Is there a complete gap above band 4 of a body-centred tetragonal lattice with space group I4/mcm?

An atom in the infinite continuum has H = −∇² + V with

V = −10 (sin 2x sin y cos z − sin x sin 2y cos z).

The coordinates are the phases bᵢ·r of the conventional cell's reciprocal basis, so ∇² = ∂x² + ∂y² + 0.75∂z², with energies in units of ħ²b₁²/2m. Reciprocal vectors G = (h, j, l) have integer entries with h + j + l even, and |G|² = h² + j² + 0.75l². Bound Δ = min E₅(k) − max E₄(k), over the whole Brillouin zone of the primitive cell.

Bounds are rounded outwards (lower ones down, upper ones up), and squared distances are rounded up. Percentages and bounds on Δ come from the printed numbers, unless marked “before rounding” or “by slope”.

Term by term V ≥ −(10×2) = −20, and subdividing the cell proves V ≥ v = −15.4.

Symmetry and time reversal leave 1/16 of the zone, a polyhedron with corners Γ = (0, 0, 0), (1/2, 1/2, 0), (1/2, 1/2, 1/2), (0, 0, 1), (7/8, 0, 0), (1/8, 0, 1), (7/8, 1/8, 0) and (1/8, 1/8, 1), where |k|² ≤ 25/32. Plane waves up to a cutoff give upper bounds. On the rest H(k) ≥ d(G) = (|G| − |k|max)² − 15.4. If every d exceeds −1.5, subtracting Σ V|G⟩⟨G|V/(d + 1.5) over them (Schur) gives a lower matrix, whose levels below −1.5 are lower bounds at every k. Where a coarse search puts the edges, the two matrices give:

G² up to | waves | least d | E₄ at (7/8, 1/8, 0) | E₅ at (0, 0, 1)
5 | 27 | (√5.75 − 0.884)² − 15.4 ≈ −13.1 | ≤ 0.29, no lower bound | ≤ 0.76, no lower bound
8 | 63 | (√9.75 − 0.884)² − 15.4 ≈ −10.4 | ≤ −2.88, no lower bound | ≤ −0.20, no lower bound
14 | 145 | (√15.75 − 0.884)² − 15.4 ≈ −5.9 | ≤ −4.59, no lower bound | ≤ −1.53, no lower bound
23.75 | 305 | (√25.75 − 0.884)² − 15.4 ≈ 2.2 | [−5.83, −5.19] | [−2.29, −1.85]
32 | 471 | (√34 − 0.884)² − 15.4 ≈ 9.1 | [−5.431, −5.349] | [−1.981, −1.933]

With 471 waves, the symmetry points and corners show that Δ ≤ −1.93 + 5.43 = 3.5:

k | levels for V = 0 | lower bands, roughly | E₄ | E₅
Γ | 0, 7/4 (×8) | −5.4, −5.4, −5.4 | [−5.44, −5.36] | [−1.78, −1.74]
(1/2, 0, 1/2) | 7/16 (×2), 23/16 (×4) | −5.4, −5.4, −5.4 | [−5.43, −5.35] | [−1.80, −1.73]
(1/2, 1/2, 0) | 1/2 (×2), 5/4 (×4) | −5.4, −5.4, −5.4 | [−5.44, −5.35] | [−1.90, −1.84]
(1/2, 1/2, 1/2) | 11/16 (×4), 35/16 (×4) | −5.4, −5.4, −5.4 | [−5.44, −5.35] | [−1.80, −1.72]
(0, 0, 1) | 3/4 (×2), 1 (×4) | −5.4, −5.4, −5.4 | [−5.45, −5.36] | [−1.99, −1.93]
(7/8, 0, 0) | 0.77 (×3), 1.02 (×2) | −5.4, −5.4, −5.4 | [−5.44, −5.34] | [−1.98, −1.92]
(7/8, 1/8, 0) | 25/32 (×4), 41/32 (×2) | −5.4, −5.4, −5.4 | [−5.44, −5.34] | [−1.97, −1.92]

In between, use that H(k) − |k|² is affine in k. Cut the domain into five cells and freeze the four lowest states of each centre. Their top Ritz value is at least E₄ and convex in k, so the corners prove E₄ ≤ −4.93:

corners | top Ritz value there
Γ, (0, 0, 1), (1/8, 0, 1), (1/8, 1/8, 1) | −4.93, −5.31, −5.31, −5.30
Γ, (1/2, 1/2, 0), (1/2, 1/2, 1/2), (7/8, 1/8, 0) | −5.04, −5.29, −5.20, −5.14
Γ, (1/2, 1/2, 1/2), (1/8, 0, 1), (1/8, 1/8, 1) | −5.00, −5.12, −5.23, −5.25
Γ, (1/2, 1/2, 1/2), (7/8, 0, 0), (1/8, 0, 1) | −5.09, −5.18, −4.97, −4.99
Γ, (1/2, 1/2, 1/2), (7/8, 0, 0), (7/8, 1/8, 0) | −5.00, −5.12, −5.21, −5.23

For E₅, cut the domain afresh, and in each cell add to the lower matrix a large multiple of the projector on the centre's four lowest states. That has rank four, so the least eigenvalue μ is still at most E₅. For any point c, μ − |k − c|² is concave in k, so its least value at the corners bounds the whole cell. With rounded entries this gives E₅ ≥ −2.52:

corners | μ there | c | squared distance to c | least difference
Γ, (0, 0, 1), (1/8, 0, 1), (1/8, 1/8, 1) | −2.16, −2.03, −2.03, −2.03 | (0.05, 0.05, 0.42) | 0.14, 0.26, 0.27, 0.27 | −2.30
Γ, (1/2, 1/2, 0), (1/2, 1/2, 1/2), (7/8, 1/8, 0) | −1.79, −1.91, −1.90, −1.99 | (0.54, 0.18, 0.12) | 0.34, 0.12, 0.22, 0.13 | −2.13
Γ, (1/2, 1/2, 1/2), (1/8, 0, 1), (1/8, 1/8, 1) | −2.06, −1.81, −2.09, −2.08 | (0.06, 0.02, 0.52) | 0.21, 0.43, 0.18, 0.19 | −2.27
Γ, (1/2, 1/2, 1/2), (7/8, 0, 0), (1/8, 0, 1) | −1.89, −1.81, −2.09, −2.26 | (0.45, 0, 0.56) | 0.44, 0.26, 0.42, 0.26 | −2.52
Γ, (1/2, 1/2, 1/2), (7/8, 0, 0), (7/8, 1/8, 0) | −1.79, −1.90, −1.99, −1.99 | (0.55, 0.14, 0.14) | 0.34, 0.23, 0.14, 0.13 | −2.13

Conversely, E₄ ≥ −5.43 at (1/2, 0, 1/2) and E₅ ≤ −1.933 at (0, 0, 1), so Δ ≤ 3.497. The slack is the distance to that, as a share of its size. Now bisect the worst cell repeatedly, each half keeping its parent's bound if that is better. Here the corner values and distances aren't rounded. For comparison, the last column uses only that √(E + 15.4) has slope at most 1 in k, with at least as many cells.

cells | max E₄ ≤ | min E₅ ≥ | Δ ≥ | slack | time | Δ ≥, by slope
5 + 5 | −4.93 | −2.50 | 2.43 | 31% | 1.1 s | −5.51
8 + 8 | −5.00 | −2.27 | 2.73 | 22% | 2.2 s | −4.65
40 + 40 | −5.23 | −2.02 | 3.21 | 8.2% | 11 s | −1.19
200 + 40 | −5.31 | −2.02 | 3.29 | 5.9% | 19 s | 0.76

So 3.29 ≤ Δ ≤ 3.497, and the gap is complete. Before rounding, the cutoff's uncertainty in the two levels behind the upper bound makes up 60% of this interval. The cells that could still hold the edges are too spread out to locate them.

The same proof at other depths gives:

V scaled by | max E₄ | min E₅ | Δ
0.25 | [0.79, 0.81] | [0.63, 0.64] | [−0.18, −0.15]
0.5 | [−0.94, −0.88] | [0.22, 0.25] | [1.10, 1.19]
0.75 | [−3.04, −2.98] | [−0.61, −0.59] | [2.37, 2.45]
1 | [−5.43, −5.31] | [−2.02, −1.933] | [3.29, 3.497]

The gap opens between 0.25 and 0.5 times this depth.